Bounds on the lowest ²Σ⁺ and ⁴Σ⁺ levels of He₂H₃⁴⁺ (line, R = 1.5 bohr)

Three electrons move in the continuum around fixed nuclei: H(1), He(1), He(2), H(2) and H(3) lie on a line in that order, with spacing R, where R = 1.5. In atomic units Ĥ = h₁ + h₂ + h₃ + 1/r₁₂ + 1/r₁₃ + 1/r₂₃, with h = −∇²/2 − 1/r_H(1) − 2/r_He(1) − 2/r_He(2) − 1/r_H(2) − 1/r_H(3). Energies omit the nuclear repulsion, 1/1.5 + 2·2/1.5 + 4/1.5 + 3·2/3 + 1/4.5 + 2/4.5 + 1/6 ≈ 8.833. The point group is C∞v, of whose rotations about the z axis only multiples of 45° are used to sort the states. In each of the sectors ²Σ⁺ (totally symmetric) and ⁴Σ⁺, the levels are E₀ ≤ E₁ ≤ …, with each multiplet counted once. Enclose E₀.

Bounds are rounded outwards (lower ones and ρ down, upper ones up). Percentage gaps come from the printed numbers.

The simplest bound unites the centres. With the hydrogen-like g_A = −∇²/2 − 7/r_A, h = (1/7)g_H(1) + (2/7)g_He(1) + (2/7)g_He(2) + (1/7)g_H(2) + (1/7)g_H(3), so dropping the repulsion and filling each g's shells gives at least −55.125 for doublets (1s² 2s) and −36.75 for quartets (1s 2s 2p). The states of h below −1.25 are counted by the eigenvalues above 1 of its Birman–Schwinger kernel. Expanding that in 1925 Sturmians, with a bound on the rest, shows that eigenvalue number 24 is at most 0.978, so there are only 23: 9×σ + 5×π + 2×δ. Gaussian orbitals |i⟩ approximate those, and 5×σ + δ + 3×π more allow for correlation. Bounds on their residuals prove h ≥ Σ eᵢ|i⟩⟨i| − 1.25(1 − P), where P projects on all 36. These are the main ones used below, with their radius about the centre of charge, their mean inverse distance from each kind of centre (which shows where they sit) and their e:

orbital | √⟨r²⟩ | ⟨1/r_H(1)⟩ | ⟨1/r_He(1)⟩ | ⟨1/r_He(2)⟩ | ⟨1/r_H(2)⟩ | ⟨1/r_H(3)⟩ | e
1σ | 1.08 | 0.46 | 1.28 | 1.50 | 0.51 | 0.28 | −4.883
2σ | 1.38 | 0.55 | 1.47 | 1.26 | 0.54 | 0.29 | −4.150
3σ | 2.15 | 0.32 | 0.43 | 0.70 | 1.21 | 0.66 | −2.979
1π | 1.73 | 0.39 | 0.66 | 0.71 | 0.44 | 0.28 | −2.627
4σ | 2.8 | 1.13 | 0.74 | 0.48 | 0.35 | 0.30 | −2.508
5σ | 2.2 | 0.36 | 0.58 | 0.63 | 0.40 | 0.26 | −2.144
6σ | 3.1 | 0.29 | 0.40 | 0.52 | 0.66 | 0.99 | −2.032
1δ | 2.6 | 0.31 | 0.43 | 0.46 | 0.36 | 0.26 | −1.695

Without repulsion a configuration has its bare energy, the sum of its e. Bazley's projection restores part of the repulsion: by Cauchy–Schwarz, 1/r₁₂ is at least the operator that is (Q r₁₂ Q)⁻¹ on a set Q of orbital pairs and 0 elsewhere. One use of it is to split Ĥ into pairs, as half the sum of hᵢ + hⱼ + 2/rᵢⱼ. Each term is then above −7.887 (³Σ⁺) as a triplet and −8.140 (¹Σ⁺) as a singlet. That gives (3/4)(−7.887 − 8.140) ≥ −12.021 for doublets, which have on average 3/2 pairs of each kind, and (3/2)(−7.887) ≥ −11.831 for quartets, whose three pairs are all triplets. With the three projected repulsions kept together, a state with an electron outside P is only known to lie above the other two electrons' bound plus that electron's −1.25. That is a ceiling on the bounds, at −8.878 − 1.25 = −10.128 for doublets and −8.444 − 1.25 = −9.694 for quartets. With all pairs in Q, the sectors with the lowest bounds are:

sector | lowest configuration | bare | configurations | E₀ ≥
²Σ⁺ | (1σ)² 2σ | −4.883 − 4.883 − 4.150 = −13.916 | 2124 | −11.613
²Π | (1σ)² 1π | −4.883 − 4.883 − 2.627 = −12.393 | 2896 | −10.391
²Δ | (1σ)² 1δ | −4.883 − 4.883 − 1.695 = −11.461 | 1903 | ceiling
²Σ⁻ | 1σ (1π)² | −4.883 − 2.627 − 2.627 = −10.137 | 1214 | ceiling
⁴Σ⁺ | 1σ 2σ 3σ | −4.883 − 4.150 − 2.979 = −12.012 | 882 | −10.566
⁴Π | 1σ 2σ 1π | −4.883 − 4.150 − 2.627 = −11.660 | 1360 | −9.993
⁴Δ | 1σ 2σ 1δ | −4.883 − 4.150 − 1.695 = −10.728 | 867 | ceiling
⁴Σ⁻ | 1σ (1π)² | −4.883 − 2.627 − 2.627 = −10.137 | 672 | ceiling

The next bare energies in ²Σ⁺ are 1σ (2σ)² at −13.183, (1σ)² 3σ at −12.745 and (1σ)² 4σ at −12.274. The next bare energies in ⁴Σ⁺ are 1σ 2σ 4σ at −11.541, 1σ 2σ 5σ at −11.177 and 1σ 2σ 6σ at −11.065. With Q limited to pairs of the lowest orbitals (73 s in all), the ceiling and the first two levels' bounds are:

orbitals | ²Σ⁺ ceiling | E₀ ≥ | E₁ ≥ | ⁴Σ⁺ ceiling | E₀ ≥ | E₁ ≥
2 | −10.201 | −11.931 | −11.780 | −9.740 | −11.470 | −10.999
3 | −10.188 | −11.761 | −11.447 | −9.728 | −10.987 | −10.646
5 | −10.183 | −11.754 | −11.442 | −9.728 | −10.987 | −10.646
7 | −10.169 | −11.720 | −11.151 | −9.718 | −10.621 | −10.501
12 | −10.166 | −11.707 | −11.132 | −9.713 | −10.605 | −10.113
23 | −10.158 | −11.687 | −11.109 | −9.708 | −10.593 | −10.091
29 | −10.148 | −11.663 | −11.083 | −9.702 | −10.579 | −10.078
36 | −10.128 | −11.613 | −11.036 | −9.694 | −10.566 | −10.055

For a normalized ψ of K symmetrized correlated Gaussians, λ = ⟨Ĥ⟩ is an upper bound and r = (Ĥ − λ)ψ is the residual. If λ < ρ ≤ E₁, then (Ĥ − E₀)(Ĥ − ρ) ≥ 0, which gives Temple's E₀ ≥ λ − ‖r‖²/(ρ − λ). Even with half its kinetic energy, h is certified to stay above −7.9. So with T the electrons' kinetic energy and any s > 0, Ĥ + c ≥ (T + s)/2 for c = 23.7 + s/2. Dividing the product by Ĥ + c discounts the residual's short wavelengths, and gives the weighted bound E₀ ≥ λ − μ(ρ + c)/(ρ − λ) for a certified μ ≥ 2⟨r|(T + s)⁻¹|r⟩. Both norms are rounded up far enough to cover the rounding of λ.

²Σ⁺ has ρ = −11.036, s = 5 and c = 26.2:

K | λ | ‖r‖² | μ | Temple's bound | weighted bound | seconds
4 | −11.183 | 10.5 | 0.276 | −82.7 | −39.655 | 0.3
8 | −11.339 | 9.92 | 0.220 | −44.1 | −22.350 | 0.8
16 | −11.430 | 8.30 | 0.131 | −32.5 | −16.472 | 2.0
32 | −11.488 | 5.28 | 0.0507 | −23.2 | −13.189 | 5.4
64 | −11.510 | 3.16 | 0.0203 | −18.18 | −12.160 | 19
128 | −11.518 | 1.97 | 0.00669 | −15.61 | −11.729 | 59
256 | −11.5208 | 1.16 | 0.00170 | −13.92 | −11.5740 | 240

In the last row ρ − λ = 0.4848, so the weighted bound subtracts 0.00170·15.164/0.4848 ≤ 0.0532.

⁴Σ⁺ has ρ = −10.055, s = 5 and c = 26.2:

K | λ | ‖r‖² | μ | Temple's bound | weighted bound | seconds
4 | −10.321 | 10.7 | 0.272 | −50.6 | −26.831 | 0.4
8 | −10.433 | 7.34 | 0.126 | −29.9 | −15.815 | 0.8
16 | −10.487 | 5.31 | 0.0668 | −22.8 | −12.984 | 2.1
32 | −10.520 | 3.95 | 0.0303 | −19.02 | −11.573 | 4.6
64 | −10.533 | 2.49 | 0.0115 | −15.75 | −10.922 | 17
128 | −10.538 | 1.40 | 0.00330 | −13.44 | −10.649 | 60
256 | −10.5393 | 0.712 | 0.000826 | −12.01 | −10.5669 | 220

In the last row ρ − λ = 0.4843, so the weighted bound subtracts 0.000826·16.145/0.4843 ≤ 0.0276.

Here are the lower bounds together. In brackets is each one's gap to the best upper bound, relative to the ionization energy (the ion's ground energy, from a separate trial function, less this level's upper bound: −8.839 + 11.520 = 2.681 for ²Σ⁺) and the mean electron repulsion (1.380 for ⁴Σ⁺).

method | ²Σ⁺ | ⁴Σ⁺
united centres | −55.125 (1626%) | −36.75 (1899%)
bare | −13.916 (89%) | −12.012 (107%)
pairs | −12.021 (19%) | −11.831 (94%)
Bazley, 36 orbitals | −11.613 (3.4%) | −10.566 (1.9%)
Temple | −13.92 (89%) | −12.01 (107%)
weighted | −11.5740 (2.0%) | −10.5669 (2.0%)
E₀ ∈ | [−11.5740, −11.5208] | [−10.566, −10.5393]

⁴Σ⁺ − ²Σ⁺ is in [0.9548, 1.0347], and the first row whose bound on ⁴Σ⁺ proves that order is "Bazley, 36 orbitals". Adding at least 8.833 for the centres puts ²Σ⁺ above −2.741, at least 2.106 above separated ground-state He + He⁺ + H⁺ + H⁺ + H⁺ (at most −(2 − 5/16)² − 2 ≤ −4.847, by a screened 1s² trial function). Adding at least 8.833 for the centres puts ⁴Σ⁺ above −1.733, at least 2.767 above separated ground-state He⁺ + He⁺ + H + H⁺ + H⁺ (−2 − 2 − 1/2 = −4.5). The lowest doublet is ²Σ⁺, as the same methods give ²Π ≥ −10.391 and at least −10.128 in every other sector. The lowest quartet is ⁴Σ⁺, as the same methods give ⁴Π ≥ −9.993 and at least −9.694 in every other sector. The last trial functions have these means, which are not bounds (Σ runs over the electrons or their pairs, and equivalent centres are averaged):

state | kinetic energy | r₁₂ | Σ1/rᵢⱼ | Σ1/r_H(1) | Σ1/r_He(1) | Σ1/r_He(2) | Σ1/r_H(2) | Σ1/r_H(3)
²Σ⁺ | 5.175 | 1.83 | 2.140 | 1.493 | 3.605 | 3.750 | 1.722 | 0.909
⁴Σ⁺ | 5.528 | 2.66 | 1.380 | 1.314 | 3.021 | 3.259 | 2.157 | 1.416